Exactly solvable pieces for the spin-1 Heisenberg model on an eight-coordinated cubic net, J = (1, 1)

Spins 1 sit on an infinite eight-coordinated cubic net. Its 3D cell has six sites (A1 to A6), and A2(−1,0,0) is A2 shifted by (−1,0,0) cells. Each cell's 24 bonds form two symmetry classes:
class 1, J₁ = 1: A1–A2(−1,0,0), A1–A3(−1,−1,−1), A1–A4(0,0,−1), A1–A5(0,1,0), A2–A3(0,0,−1), A2–A5(1,1,1), A2–A6(0,1,0), A3–A4(0,1,0), A3–A6(−1,0,0), A4–A5(−1,0,0), A4–A6(−1,−1,−1), A5–A6(0,0,−1) (making a connected net)
class 2, J₂ = 1: A1–A2, A1–A3, A1–A4, A1–A5, A2–A3, A2–A5, A2–A6, A3–A4, A3–A6, A4–A5, A4–A6, A5–A6 (making octahedra)
H = Σ J Sᵢ·Sⱼ counts each bond once, with ħ = 1. Bound the ground-state energy per site, e.

Decimal bounds are rounded outwards (lower ones down, upper ones up). Gaps and percentages come from the printed numbers.

Let cₖ be the mean of ⟨S·S⟩ over class k. The classes have 2 and 2 bonds per site, so e = 2c₁ + 2c₂. An operator inequality on a small piece, averaged over its symmetry copies, constrains c₁ and c₂ in any state. Minimizing e under such constraints gives a lower bound. A piece's sites are numbered as listed, and a sum of spins shares its letter with its quantum number.

Single bonds allow −2 ≤ c₁, c₂ ≤ 1, so e ≥ −8, with the optimum c = (−2, −2).

Stars.
(a) On the eight-arm star {A1, A2, A3, A4, A5, A2(−1,0,0), A4(0,0,−1), A5(0,1,0), A3(−1,−1,−1)}, K = S₂+…+S₉ and T = S₁+K give S₁·K = (1/2)T(T+1) − (1/2)K(K+1) − 1, with minimum −9 at (K, T) = (8, 7) (next −8 at (7, 6), then −7 at (6, 5)). Its bonds 1–6, 1–7, 1–8, 1–9 (class 1) and 1–2, 1–3, 1–4, 1–5 (class 2) give 4c₁ + 4c₂ ≥ −9, which the last optimum's −16 violates.
By (a), e = (1/2)(4c₁ + 4c₂) ≥ −9/2, now at c = (−5/4, −1).

Simplices.
(b) On the triangle {A1, A2, A5}, T = S₁+S₂+S₃ gives S₁·S₂ + S₁·S₃ + S₂·S₃ = (1/2)T(T+1) − 3, with minimum −3 at T = 0 (next −2 at 1, then 0 at 2). Its three bonds of class 2 give 3c₂ ≥ −3, which the last optimum's −3 just meets.
They gain nothing, as c = (−5/4, −1) still satisfies the one inequality kept for these pieces.

Complete multipartite pieces.
(c) On the square {A1, A3(0,0,−1), A2, A4(0,0,−1)} (opposite corners first), K = S₁+S₂, L = S₃+S₄ and T = K+L give K·L = (1/2)T(T+1) − (1/2)L(L+1) − (1/2)K(K+1), with minimum −6 at (K, L, T) = (2, 2, 0) (next −5 at (2, 2, 1)). Its bonds 1–4, 2–3 (class 1) and 1–3, 2–4 (class 2) give 2c₁ + 2c₂ ≥ −6, which the last optimum's −9/2 satisfies.
They gain nothing, as c = (−5/4, −1) still satisfies both inequalities kept for these pieces. The other is 8c₂ ≥ −10, from equal weights on the complete bipartite graph of 2 + 4 sites {A1, A6, A2, A3, A4, A5}.

Pieces with weighted inner bonds.
(d) On the 9-site piece {A1, A2(−1,0,0), A4(0,0,−1), A5(0,1,0), A3(−1,−1,−1), A2, A4, A3, A5}, K = S₆+S₇, L = S₈+S₉, M = K+L, N = S₂+S₃+S₄+S₅+M and T = S₁+N give 3S₁·N + K·L = (3/2)T(T+1) − (3/2)N(N+1) + (1/2)M(M+1) − (1/2)L(L+1) − (1/2)K(K+1) − 3, with minimum −24 at (K, L, M, N, T) = (2, 2, 2, 6, 5) and (2, 2, 3, 7, 6) (next −23 at (2, 2, 1, 5, 4) and (2, 2, 4, 8, 7)). Its four class-1 and eight class-2 bonds, counted with their weights, give 12c₁ + 16c₂ ≥ −24, which the last optimum's −31 violates.
The new optimum also rests on a piece of an earlier kind.
(e) On the four-arm star {A1, A2(−1,0,0), A4(0,0,−1), A5(0,1,0), A3(−1,−1,−1)}, K = S₂+S₃+S₄+S₅ and T = S₁+K give S₁·K = (1/2)T(T+1) − (1/2)K(K+1) − 1, with minimum −5 at (K, T) = (4, 3) (next −4 at (3, 2), then −3 at (2, 1)). Its four bonds of class 1 give 4c₁ ≥ −5, which the last optimum's −5 just meets.
By (e) and (d), e = (1/8)(4c₁) + (1/8)(12c₁ + 16c₂) ≥ −5/8 − 3 = −29/8, now at c = (−5/4, −9/16).

Trial states give upper bounds.
Point the spins in a plane, with A1 at 0°, A2 at 120°, A3 at 240°, A4 at 120°, A5 at 240°, A6 at 0°, and turn them by 270°, 270° and 270° per cell along the three axes. Then c₁ = cos 150° and c₂ = cos 120°, so e ≤ −2.7320.
Put A2, A4 and A6 down and A1, A3 and A5 up, reversing with each step along the second axis. Then 10 of 12 and 8 of 12 bonds are antiparallel, so c = (−2/3, −1/3) and e ≤ −2.
On each antiparallel bond, with i up and j down, now apply exp(−2iθ SˣᵢSʸⱼ), and write s = sin θ, u = cos θ. These gates commute, and a partner of spin S shortens a site's mean spin by u^(2S). Summing 2S over a site's partners gives m = 12. With g = uᵐ⁻¹, a gated bond's ⟨S·S⟩ is multiplied by gᵢgⱼ + s(gᵢ + gⱼ), and any other's by u^(2S) for each partner that its ends don't share:
  c₁ = −(5/6)u²² + (1/6)u²⁴ − (5/3)su¹¹
  c₂ = (1/3)u¹⁶ − (2/3)u²² − (4/3)su¹¹
At s = 0.12, c ≈ (−0.75506, −0.41927) and e ≤ −2.3486.

Each row keeps the pieces above it, except in the last column. Gaps run from the exact fractions above to the −2.7320 of the coplanar state, relative to its magnitude.
pieces added | inequalities kept for these pieces (the strongest for each left side) | e ≥ | gap | e ≥ from these and single bonds
single bonds | 4 | −8.0000 | 193% | −8.0000
stars | 7 | −4.5000 | 65% | −4.5000
simplices | 1 | −4.5000 | 65% | −6.0000
complete multipartite pieces | 2 | −4.5000 | 65% | −6.0000
pieces with weighted inner bonds | 20 | −3.6250 | 33% | −4.0000
The last column also rests on:
  for simplices, e = 2c₁ + (2/3)(3c₂) ≥ −4 − 2 = −6
  for complete multipartite pieces, e = (2c₁ + 2c₂) ≥ −6
  for pieces with weighted inner bonds, e = (1/2)c₁ + (1/8)(12c₁ + 16c₂) ≥ −1 − 3 = −4
Of the inequalities kept in all rows together, 24 aren't printed above, as no bound in the table needs them.

So −3.6250 ≤ e ≤ −2.7320. The coplanar state, with c ≈ (−0.8660, −0.5), leaves slack 1.5360 in (e) and 5.6080 in (d). Multiplied by 1/8 and 1/8, that is 22% and 78% of the gap of 0.8930. With e ≤ −2.7320, single bonds and the lettered inequalities force −1.250 ≤ c₁ ≤ −0.366; −1.000 ≤ c₂ ≤ −0.116.

Varying J₂ alone also uses:
  12c₂ ≥ −9, from weights 2 (1–2, 1–3, 1–4, 1–5) and 1 (2–4, 2–5, 3–4, 3–5) on the square pyramid {A1, A2, A4, A3, A5}
The bound is then a broken line:
J₂ | optimal c | e ≥
0 to 4/3 | (−5/4, −9/16) | −5/2 − (9/8)J₂
4/3 to 2 | (−1, −3/4) | −2 − (3/2)J₂